The order of the low levels of He₂H₂⁴⁺ (R × 2R rectangle, R = 1.5 bohr)

Two electrons move in the continuum around fixed nuclei: He(1), He(2), H(1) and H(2) go round a rectangle, whose side He(1)–He(2) is R and whose side He(2)–H(1) is 2R, where R = 1.5. In atomic units Ĥ = h₁ + h₂ + 1/r₁₂, with h = −∇²/2 − 2/r_He(1) − 2/r_He(2) − 1/r_H(1) − 1/r_H(2). Energies omit the nuclear repulsion, 1/1.5 + 4/1.5 + 2·2/3 + 2·2/3.354 ≈ 5.859. The point group is C2v, with He(1) at (0, −0.75, −1.00), He(2) at (0, 0.75, −1.00), H(1) at (0, 0.75, 2.00) and H(2) at (0, −0.75, 2.00). Levels are numbered 1¹A₁, 2¹A₁, … in each sector. How much of their order can be proved?

Bounds are rounded outwards (lower ones down, upper ones up). Gaps come from the printed numbers.

The states of h below −0.839 are counted by the eigenvalues above 1 of its Birman–Schwinger kernel. Expanding that in 2024 Sturmians, with a bound on the rest, shows that eigenvalue number 29 is at most 0.988, so there are only 28: 12×a₁ + 7×b₂ + 6×b₁ + 3×a₂. Gaussian orbitals |i⟩ approximate those, and 3×b₂ + 2×b₁ + 4×a₁ + a₂ more allow for correlation. Bounds on their residuals prove h ≥ Σ eᵢ|i⟩⟨i| − 0.839(1 − P), where P projects on all 38. These are the main ones used below, with their radius about the centre of charge, their mean inverse distance from each kind of centre (which shows where they sit) and their e:

orbital | √⟨r²⟩ | ⟨1/r_He(1)⟩ | ⟨1/r_H(1)⟩ | e
1a₁ | 1.36 | 1.39 | 0.32 | −4.298
1b₂ | 1.51 | 1.43 | 0.32 | −3.452
2a₁ | 1.97 | 0.43 | 0.87 | −2.637
1b₁ | 1.91 | 0.65 | 0.33 | −2.174
3a₁ | 2.1 | 0.59 | 0.56 | −2.095
2b₂ | 2.3 | 0.41 | 0.69 | −1.912
4a₁ | 2.6 | 0.55 | 0.32 | −1.800
2b₁ | 2.6 | 0.39 | 0.47 | −1.583

Without repulsion a configuration has its bare energy, the sum of its e. A state with an electron outside P is only known to lie above −4.298 − 0.839 = −5.137, a ceiling on every bound from these orbitals. Bazley's projection restores part of the repulsion: by Cauchy–Schwarz, 1/r₁₂ is at least the operator that is (Q r₁₂ Q)⁻¹ on a set Q of configurations and 0 elsewhere, so that replacement lowers every level. Here Q holds all 1444 products, and the true Ĥ in the same space gives upper bounds (41 s). Each gap is relative to the level's distance below the one-electron ion at −4.286.

level | leading configuration (uncertified) | its bare energy | lower | upper | gap
1¹A₁ | (1a₁)² 95% | −4.298 − 4.298 = −8.596 | −7.685 | −7.620 | 1.9%
1³B₂ | 1a₁ 1b₂ 99% | −4.298 − 3.452 = −7.750 | −7.126 | −7.087 | 1.4%
1¹B₂ | 1a₁ 1b₂ 93% | −4.298 − 3.452 = −7.750 | −6.638 | −6.517 | 5.4%
1³A₁ | 1a₁ 2a₁ 97% | −4.298 − 2.637 = −6.935 | −6.551 | −6.531 | 0.89%
2¹A₁ | 1a₁ 2a₁ 94% | −4.298 − 2.637 = −6.935 | −6.537 | −6.514 | 1.0%
3¹A₁ | (1b₂)² 86% | −3.452 − 3.452 = −6.904 | −6.041 | −5.945 | 5.8%
1³B₁ | 1a₁ 1b₁ 95% | −4.298 − 2.174 = −6.472 | −5.928 | −5.906 | 1.4%
2³A₁ | 1a₁ 3a₁ 93% | −4.298 − 2.095 = −6.393 | −5.888 | −5.860 | 1.8%
1¹B₁ | 1a₁ 1b₁ 89% | −4.298 − 2.174 = −6.472 | −5.864 | −5.830 | 2.2%
2³B₂ | 1a₁ 2b₂ 95% | −4.298 − 1.912 = −6.210 | −5.856 | −5.833 | 1.5%
2¹B₂ | 1a₁ 2b₂ 87% | −4.298 − 1.912 = −6.210 | −5.852 | −5.827 | 1.6%
4¹A₁ | 1a₁ 3a₁ 85% | −4.298 − 2.095 = −6.393 | −5.816 | −5.769 | 3.2%
3³B₂ | 1b₂ 2a₁ 94% | −3.452 − 2.637 = −6.089 | −5.708 | −5.683 | 1.8%
3¹B₂ | 1b₂ 2a₁ 86% | −3.452 − 2.637 = −6.089 | −5.696 | −5.666 | 2.2%
3³A₁ | 1a₁ 4a₁ 95% | −4.298 − 1.800 = −6.098 | −5.658 | −5.637 | 1.6%
5¹A₁ | 1a₁ 4a₁ 87% | −4.298 − 1.800 = −6.098 | −5.609 | −5.574 | 2.7%
2³B₁ | 1a₁ 2b₁ 93% | −4.298 − 1.583 = −5.881 | −5.516 | −5.496 | 1.7%
2¹B₁ | 1a₁ 2b₁ 87% | −4.298 − 1.583 = −5.881 | −5.500 | −5.474 | 2.2%

The same calculation puts every other level at −5.451 or above, so exactly 10·1 + 8·3 = 34 states lie lower, counting each level's spin and spatial degeneracy. The proved order is 1¹A₁ < 1³B₂ < {1¹B₂, 1³A₁, 2¹A₁} < 3¹A₁ < 1³B₁ < {2³A₁, 1¹B₁, 2³B₂, 2¹B₂} < 4¹A₁ < {3³B₂, 3¹B₂} < 3³A₁ < 5¹A₁ < {2³B₁, 2¹B₁}, with chains of overlapping enclosures in braces. Within braces, 2³A₁ lies below 2³B₂ and 2¹B₂. Repulsion puts 2¹B₂ below 4¹A₁, although 1a₁ 2b₂ starts 0.183 above 1a₁ 3a₁.

Separate Temple–Lehmann bounds with correlated Gaussians narrow 1¹A₁ to [−7.6243228, −7.6243112], 1³B₂ to [−7.0886317, −7.0886187], 1³A₁ to [−6.5322414, −6.5321654] and 2¹A₁ to [−6.51608, −6.51575]. That sharpens the order to 1¹A₁ < 1³B₂ < {1¹B₂, 1³A₁} < 2¹A₁ < 3¹A₁ < 1³B₁ < {2³A₁, 1¹B₁, 2³B₂, 2¹B₂} < 4¹A₁ < {3³B₂, 3¹B₂} < 3³A₁ < 5¹A₁ < {2³B₁, 2¹B₁}. Within braces, 2³A₁ lies below 2³B₂ and 2¹B₂.

Where one configuration makes up at least half of both a triplet and a singlet of the same symmetry, the best of these enclosures test Hund's rule. The means are those of the pure configuration in each spin:

configuration | levels | ⟨r₁₂⟩ | ⟨1/r₁₂⟩ | singlet − triplet | lower level
1a₁ 1b₂ | 1³B₂, 1¹B₂ | 1.73, 1.01 | 0.650, 1.34 | [0.4506187, 0.5716317] | triplet
1a₁ 2a₁ | 1³A₁, 2¹A₁ | 2.75, 2.69 | 0.412, 0.453 | [0.0160854, 0.0164914] | triplet
1a₁ 1b₁ | 1³B₁, 1¹B₁ | 1.99, 1.79 | 0.589, 0.721 | [0.042, 0.098] | triplet
1a₁ 3a₁ | 2³A₁, 4¹A₁ | 2.34, 2.18 | 0.534, 0.652 | [0.044, 0.119] | triplet
1a₁ 2b₂ | 2³B₂, 2¹B₂ | 2.96, 2.96 | 0.383, 0.404 | [−0.019, 0.029] | undecided
1b₂ 2a₁ | 3³B₂, 3¹B₂ | 2.81, 2.80 | 0.406, 0.425 | [−0.013, 0.042] | undecided
1a₁ 4a₁ | 3³A₁, 5¹A₁ | 2.48, 2.43 | 0.472, 0.566 | [0.028, 0.084] | triplet
1a₁ 2b₁ | 2³B₁, 2¹B₁ | 3.00, 2.98 | 0.389, 0.409 | [−0.004, 0.042] | undecided